Weighted cluster bounds for the Kondo lattice model on the face-centred cubic lattice at n = 1

Spin-½ electrons move on an infinite three-dimensional lattice. Each site i also has a localized spin ½, labelled i′. The bond vectors, in the lattice basis, are (1,0,0), (0,1,0), (0,0,1), (1,0,−1), (1,−1,0), (0,1,−1). Each site has twelve bonds.

  H = −Σ_bonds t T_ij + Σ_sites J_K S_i·S_i′,

with T_ij = Σ_σ (c†_iσ c_jσ + h.c.), n_i = n_i↑ + n_i↓ and S_i the spin at i. Here t = 1 and J_K = 4. There is n = 1 electron per site, and e is the ground-state energy per site. How well do clusters of 2 to 6 sites, and stars, bound e from below?

Bounds are rounded outwards (lower ones down, upper ones up), and levels are rounded down unless marked “about”. Unless stated otherwise, gaps and percentages come from the printed numbers.

Single bonds. Sharing each site's terms equally among its bonds writes H as a sum of two-site operators h.
  6 per cell: h = −T_12 + (1/3)(S_1·S_1′ + S_2·S_2′). With N = 0 to 4 electrons the lowest levels are 0, −1/12 − (1/6)√43 ≥ −1.1763, −2.0248, −1/12 − (1/6)√43 ≥ −1.1763 and 0.
A bond holds N = 2 on average, and that level lies on the levels' lower convex hull, so e ≥ 6 × [−2.0248] = −12.1488.

Stars. Give each site its own terms and half of each of its bonds. Its neighbours then enter through a single orbital 2, with hopping ½√(Σt²).
  Σt² = 12 × 1², so h = −√3 T_12 + 4 S_1·S_1′, with lowest levels 0, −1.5 − 0.5√21 ≥ −3.7913, −4.2091, −1.5 − 0.5√21 ≥ −3.7913 and 0 for N = 0 to 4.
So e ≥ −4.2091.

Upper bounds come from trial states. Uncorrelated sites, filled at random so as to minimize just the on-site terms, have energy −3. A Fermi sea among frozen local spins (hardly any net spin) gives e ≤ −2.7910. Separate rods holding 5/12 of the bonds, in matrix-product states of bond dimension 120, give e ≤ −3.3985. A gap is the distance from a lower bound to −3.3985, relative to the energy −3 + 3.3985 = 0.3985 gained over the uncorrelated sites.

Anderson's clusters. Averaging a ground state over the lattice's symmetries keeps its energy and gives equivalent terms equal means. So if a cluster operator h has the same total coefficient, for each type of term, as one cell of H − μ Σ n_i, then e − μ = ⟨h⟩, which is at least the lowest level λ of h over all sectors of particle number and Sᶻ. Each bound has its own best μ, and a cluster's means refer to a mixture of the lowest states of h with the right density. The table gives the lower bound on e when each total is shared equally, and when the shares are optimized. Sites are named by position, so 100 is the site at (1,0,0).
row | sites | shape | bonds | largest sector | equal weights | optimized | gap | seconds
(a) | 000 001 010 | triangle | 3 | 56 | −7.1989 | −7.1989 | 954% | <0.1
(b) | 000 001 010 100 | complete graph | 6 | 346 | −5.6954 | −5.6954 | 576% | 0.1
(c) | 010 011 100 101 110 | four triangles | 8 | 2252 | −5.7161 | −5.6187 | 557% | 1
(d) | 001 002 010 011 101 | five triangles | 8 | 2252 | −5.6819 | −5.4495 | 515% | 2
(e) | 001 010 011 100 101 110 | eight triangles | 12 | 15184 | −5.1888 | −5.1888 | 449% | 10
(f) | 011 012 021 101 110 111 | eight triangles | 11 | 15184 | −5.3695 | −5.1352 | 436% | 21
With equal weights (c) loses to some smaller cluster. At equal size, optimized (f) beats (e) despite having fewer bonds. No row reaches the star bound.

Number the sites as listed, from 1. Row (c) has bonds 12 13 15 24 25 34 35 45. Its optimized weights, at μ = 1.37, round to
  h = −2.22(T_12 + T_13 + T_24 + T_34)/4 − 3.78(T_15 + T_25 + T_35 + T_45)/4 + 1.57(S_1·S_1′ + S_2·S_2′ + S_3·S_3′ + S_4·S_4′)/4 + 2.43 S_5·S_5′ − 0.9(n_1 + n_2 + n_3 + n_4)/4 − 0.47 n_5.
With 0, 1, 2, … electrons the lowest levels are about 0.00, −3.77, −5.92, −6.39, −6.83, −6.989, −6.986, −6.91, −6.13, −5.07, −2.74. The proved minimum gives e ≥ −6.9887 + 1.37 = −5.6187.

Row (d) has bonds 12 13 14 15 24 25 34 45. In its certificate, at μ = 1.88, h is the sum over rows of the coefficient times the average of the operators.
operators | equal share | mean at equal shares (uncertified) | optimized coefficient, rounded
T_ij, total −6:
  T_12, T_15, T_24, T_45 | 1/2 | 0.57 | −3.46
  T_13, T_34 | 1/4 | 0.86 | −0.9
  T_14 | 1/8 | 0.54 | −1.09
  T_25 | 1/8 | 0.94 | −0.55
S_i·S_i′, total 4:
  S_1·S_1′, S_4·S_4′ | 2/5 | −0.39 | 2.95
  S_2·S_2′, S_5·S_5′ | 2/5 | −0.42 | 1.04
  S_3·S_3′ | 1/5 | −0.37 | 0.01
n_i, total −1.88:
  n_1, n_4 | 2/5 | 0.95 | −1.02
  n_2, n_5 | 2/5 | 0.97 | −0.88
  n_3 | 1/5 | 1.17 | 0.02
The levels are about 0.00, −3.69, −6.45, −6.96, −7.330, −7.330, −7.329, −7.08, −6.63, −5.33, −3.76. The proved minimum gives e ≥ −7.3302 + 1.88 = −5.4502. A separate certificate, not shown, has less rounded coefficients, and its own minimum over all particle numbers gives −5.4495. Equal weights let ⟨T_25⟩ exceed ⟨T_14⟩ by 0.40, and the optimum brings both to about 0.62.

Reweighting (d) gains 0.2324, or 10% of its gap at equal weights. By the unrounded bounds of separate runs, reweighting only T_ij gives 27% of that gain, only n_i gives 14% and only S_i·S_i′ gives 1%. Reweighting all but T_ij gives 17%, all but n_i gives 65% and all but S_i·S_i′ gives 46%.

The gap 2.0510 of (d) splits among the terms of H by the difference of their uncertified means:
term | coefficient per site | mean in the bound | in the best trial state | part of the gap
T_ij | −6 | 0.6201 | 0.1258 | 2.966
S_i·S_i′ | 4 | −0.4323 | −0.6610 | −0.915

Result: −4.2091 ≤ e ≤ −3.3985, a gap of 203%. The lower bound comes from the stars, as worked above.